Building the Kantorovich potential of four electrons on 9 sites of a triangular lattice

A finite lattice model has four electrons, at most one per site. Along two unit vectors at 60°, the sites are A (2,0), B (4,0), C (1,1), D (2,1), E (3,1), F (0,2), G (1,2), H (2,2), J (3,2):

    A   B
   C D E
  F G H J

The Coulomb pair energy 60/r is rounded to w = 60, 35, 30, 23, 20, 17 at squared distances r² = 1, 3, 4, 7, 9, 12. The mean occupations are ρ = A 0.3, B 0.2, C 0.4, D 0.4, E 0.4, F 0.7, G 0.6, H 0.5, J 0.5. A plan is a mixture of configurations (lists of occupied sites) with these means, and V is the least mean repulsion of any plan. No quantum state with these occupations has less.

The pair energies are
   B  C  D  E  F  G  H  J
A 30 60 60 35 30 35 30 23
B    23 35 60 17 23 30 35
C       60 30 60 60 35 23
D          60 35 60 60 35
E             23 35 60 60
F                60 30 20
G                   60 30
H                      60

Given any potential u on the sites, call a configuration's repulsion minus its sum of u its net energy. If c is the lowest of the 126 net energies, averaging gives V ≥ c + Σ u_i ρ_i. Start from the Hartree potential Σ_{j≠i} w_ij ρ_j, rounded: u = A 137, B 114, C 166, D 181, E 156, F 121, G 164, H 164, J 123. The lowest is BCDH, with c = 243 − 114 − 166 − 181 − 164 = −382, so V ≥ −382 + 591.7 = 209.7.

If every lowest configuration has at most k electrons in a set S, but ρ(S) > k, raising u on S by δ gains δ(ρ(S) − k), until a fuller configuration ties. Each step scans many sets for an S with a large gain. It lists the configurations that are lowest, then one that ties with them soonest and its present net energy.
1. S = FJ has ρ = 1.2 but gets none from BCDH. BCDJ has 1 there, at 211 − 114 − 166 − 181 − 123 = −373, so δ = 9. Now u = (137, 114, 166, 181, 156, 130, 164, 164, 132), c = −382, V ≥ 220.5.
2. S = FG has ρ = 1.3 but gets at most 1 from BCDH, BCDJ, BCGJ, BDFH. AEFG has 2 there, at 218 − 137 − 156 − 130 − 164 = −369, so δ = 13. Now u = (137, 114, 166, 181, 156, 143, 177, 164, 132), c = −395, V ≥ 224.4.
3. S = ACFHJ has ρ = 2.4 but gets 2 from AEFG, BCGJ, BDFH. AEFH has 3 there, at 208 − 137 − 156 − 143 − 164 = −392, so δ = 3. Now u = (140, 114, 169, 181, 156, 146, 177, 167, 135), c = −401, V ≥ 225.6.
4. S = ACDGH has ρ = 2.2 but gets 2 from AEFG, AEFH, BCFH, BCGJ, BDFH. BCGH has 3 there, at 231 − 114 − 169 − 177 − 167 = −396, so δ = 5. Now u = (145, 114, 174, 186, 156, 146, 182, 172, 135), c = −411, V ≥ 226.6.
5. S = DEGHJ has ρ = 2.4 but gets at most 2 from AEFG, AEFH, BCFH, BCGH, BCGJ, BDFH. CDGJ has 3 there, at 268 − 174 − 186 − 182 − 135 = −409, so δ = 2. Now u = (145, 114, 174, 188, 158, 146, 184, 174, 137), c = −415, V ≥ 227.4.
6. S = CF has ρ = 1.1 but gets 1 from AEFG, AEFH, BCGH, BCGJ, BDFH, CDGJ, CEGJ, DFGJ. CEFH has 2 there, at 238 − 174 − 158 − 146 − 174 = −414, so δ = 1. Now u = (145, 114, 175, 188, 158, 147, 184, 174, 137), c = −416, V ≥ 227.5.

The lowest configurations can now be mixed into ρ, and such a plan attains the bound:
probability | configuration | repulsion | sum of u
0.3 | AEFH | 35 + 30 + 30 + 23 + 60 + 30 = 208 | 624
0.3 | DFGJ | 35 + 60 + 35 + 60 + 20 + 30 = 240 | 656
0.1 | BCGH | 23 + 23 + 30 + 60 + 35 + 60 = 231 | 647
0.1 | BCGJ | 23 + 23 + 35 + 60 + 23 + 30 = 194 | 610
0.1 | CDGJ | 60 + 60 + 23 + 60 + 35 + 30 = 268 | 684
0.1 | CEFH | 30 + 60 + 35 + 23 + 60 + 30 = 238 | 654
Hence V = 0.3·208 + 0.3·240 + 0.1·231 + 0.1·194 + 0.1·268 + 0.1·238 = 227.5, which is 68.07 below the mean field, Σ_{i<j} w_ij ρ_i ρ_j = 295.57. Relative to that 68.07, the gap was 26% initially, 10% after step 1, 2.8% after step 3 and 0.15% after step 5.

Other starting points would have given:
trial potential | u, rounded | lowest | V ≥ | gap
zero | 0, 0, 0, 0, 0, 0, 0, 0, 0 | ABFJ | 155 | 107%
the Fermi–Amaldi potential, 3/4 of Σ_{j≠i} w_ij ρ_j | 102, 86, 124, 136, 117, 90, 123, 123, 92 | ABFH | 208.9 | 27%
the potential of ρ less the one unit of charge nearest the site (its own first) | 95, 76, 130, 145, 120, 103, 140, 134, 93 | BDFH | 220.3 | 11%